A Schur complement for hard-core bosons on a graph of six sites and eight bonds

The bonds ⟨ij⟩ are 1–2, 2–3, 2–4, 2–5, 3–4, 3–5, 4–5, 5–6. N bosons, at most one to a site, have H = Σ [V nᵢnⱼ − t(bᵢ†bⱼ + bⱼ†bᵢ)]. Enclose the lowest eigenvalue E₀ for
  (a) N = 4; t = 1 on 2–5 and 2 elsewhere; V = 3 on 3–4, 6 on 1–2, 2–5, 5–6 and −4 elsewhere
  (b) N = 4; t = 2; V = 3
  (c) N = 4; t = 3 on 2–5, 1 on 3–4 and 2 elsewhere; V = 1 on 3–4 and 3 elsewhere

Bounds, including intermediate ones, are rounded outwards (lower ones down, upper ones up). Percentages come from the rounded numbers as printed.

(a) No off-diagonal element is positive, so by Perron–Frobenius some ground state is nonnegative and has every symmetry. Up to the site permutations (3 4) and (1 6)(2 5), the amplitudes (with their weights) are ψ₁ on 111100 (2), ψ₂ on 111010 (4), ψ₃ on 111001 (4), ψ₄ on 110011 (1), ψ₅ on 101110 (2), ψ₆ on 101101 (1), ψ₇ on 011110 (1). The weight w counts the configurations that share an amplitude. H is symmetric for the squared norm Σ wψ², and ⟨H⟩ = Σ wψ(Hψ)/Σ wψ². On the amplitudes, H acts as
  (Hψ)₁ = ψ₁ − 4ψ₂ − ψ₅
  (Hψ)₂ = −2ψ₁ + 2ψ₂ − 2ψ₃ − 2ψ₅
  (Hψ)₃ = −2ψ₂ − ψ₃ − 2ψ₄ − 2ψ₆
  (Hψ)₄ = −8ψ₃ + 18ψ₄
  (Hψ)₅ = −ψ₁ − 4ψ₂ − 5ψ₅ − 2ψ₆ − 2ψ₇
  (Hψ)₆ = −8ψ₃ − 4ψ₅ + 3ψ₆
  (Hψ)₇ = −4ψ₅ − 7ψ₇

Single out ψ₇, which has the lowest diagonal entry. Call its index a, and write Hₐₖ for the coefficient of ψₖ in (Hψ)ₐ. The block Q of the other amplitudes has no positive off-diagonal element. So for any positive vector u, it exceeds the diagonal matrix of the ratios dₖ = (Qu)ₖ/uₖ by a sum of squares. Eliminating those amplitudes then proves H ≥ E, if E is below every dₖ and Σₖ HₐₖHₖₐ/(dₖ − E) ≤ Hₐₐ − E. With u = (5, 6, 5, 2, 25, 11) the ratios are −44/5, −29/3, −43/5, −2, −176/25, −107/11, and E = −9.85 passes:
  8/(−176/25 + 9.85) ≤ 2.8470 ≤ −7 + 9.85 = 2.85.

For an upper bound, ψ = (3, 4, 3, 1, 17, 7, 24) has Hψ = (−30, −38, −27, −6, −166, −71, −236) and ⟨H⟩ = (−180 − 608 − 324 − 6 − 5644 − 497 − 5664)/(18 + 64 + 36 + 1 + 578 + 49 + 576) ≤ −9.7753. Second-order perturbation theory, Hₐₐ − Σₖ HₐₖHₖₐ/(Hₖₖ − Hₐₐ), gives −7 − 4 = −11, provably too low.

Hence −9.85 ≤ E₀ ≤ −9.7753, a gap of 2.7% of the trial energy's depth below the best unsymmetrized configuration (at −7). Numerically (uncertified) E₀ ≈ −9.7795, so the lower bound has 94% of the slack.

(b) Now
  (Hψ)₁ = 12ψ₁ − 4ψ₂ − 2ψ₅
  (Hψ)₂ = −2ψ₁ + 10ψ₂ − 2ψ₃ − 2ψ₅
  (Hψ)₃ = −2ψ₂ + 2ψ₃ − 2ψ₄ − 2ψ₆
  (Hψ)₄ = −8ψ₃ + 9ψ₄
  (Hψ)₅ = −2ψ₁ − 4ψ₂ + 9ψ₅ − 2ψ₆ − 2ψ₇
  (Hψ)₆ = −8ψ₃ − 4ψ₅ + 3ψ₆
  (Hψ)₇ = −4ψ₅ + 18ψ₇

Single out ψ₃. With u = (1, …, 1) the ratios are 6, 6, 9, −1, −1, 14, and E = −4.38 passes:
  4/(6 + 4.38) + 16/(9 + 4.38) + 16/(−1 + 4.38) ≤ 6.3149 ≤ 2 + 4.38 = 6.38.

With u = (1, 2, 5, 3, 11, 1) the ratios are −2, 6, 9, −7/3, 21/11, 6, and E = −3.03 passes:
  4/(6 + 3.03) + 16/(9 + 3.03) + 16/(21/11 + 3.03) ≤ 5.0125 ≤ 2 + 3.03 = 5.03.

For an upper bound, ψ = (1, 3, 13, 9, 5, 21, 1) has Hψ = (−10, −8, −40, −23, −13, −61, −2) and ⟨H⟩ = (−20 − 96 − 2080 − 207 − 130 − 1281 − 2)/(2 + 36 + 676 + 81 + 50 + 441 + 1) = −424/143 ≤ −2.9650. Second-order perturbation theory gives 2 − 1/2 − 16/7 − 16 ≈ −16.786, provably too low.

Hence −3.03 ≤ E₀ ≤ −2.9650, a gap of 1.1% of the trial energy's depth below the best unsymmetrized configuration (at 3). Numerically E₀ ≈ −2.9717, so the lower bound has 90% of the slack.

(c) Now
  (Hψ)₁ = 10ψ₁ − 4ψ₂ − 3ψ₅
  (Hψ)₂ = −2ψ₁ + 11ψ₂ − 2ψ₃ − 2ψ₅
  (Hψ)₃ = −2ψ₂ + 2ψ₃ − 2ψ₄ − 2ψ₆
  (Hψ)₄ = −8ψ₃ + 9ψ₄
  (Hψ)₅ = −3ψ₁ − 4ψ₂ + 7ψ₅ − 2ψ₆ − 2ψ₇
  (Hψ)₆ = −8ψ₃ − 4ψ₅ + ψ₆
  (Hψ)₇ = −4ψ₅ + 16ψ₇

Single out ψ₆. With u = (1, …, 1) the ratios are 3, 5, −2, 1, −2, 12, and E = −5.68 passes:
  16/(−2 + 5.68) + 8/(−2 + 5.68) ≤ 6.5218 ≤ 1 + 5.68 = 6.68.

With u = (1, 1, 3, 2, 2, 1) the ratios are 0, −1, 0, −3, 5/2, 8, and E = −4.11 passes:
  16/(0 + 4.11) + 8/(5/2 + 4.11) ≤ 5.1033 ≤ 1 + 4.11 = 5.11.

For an upper bound, ψ = (2, 2, 9, 6, 5, 19, 1) has Hψ = (−3, −10, −36, −18, −19, −73, −4) and ⟨H⟩ = (−12 − 80 − 1296 − 108 − 190 − 1387 − 4)/(8 + 16 + 324 + 36 + 50 + 361 + 1) = −3077/796 ≤ −3.8655. Second-order perturbation theory gives 1 − 16 − 4/3 ≈ −16.333, provably too low.

Hence −4.11 ≤ E₀ ≤ −3.8655, a gap of 5.0% of the trial energy's depth below the best unsymmetrized configuration (at 1). Numerically E₀ ≈ −3.8737, so the lower bound has 97% of the slack.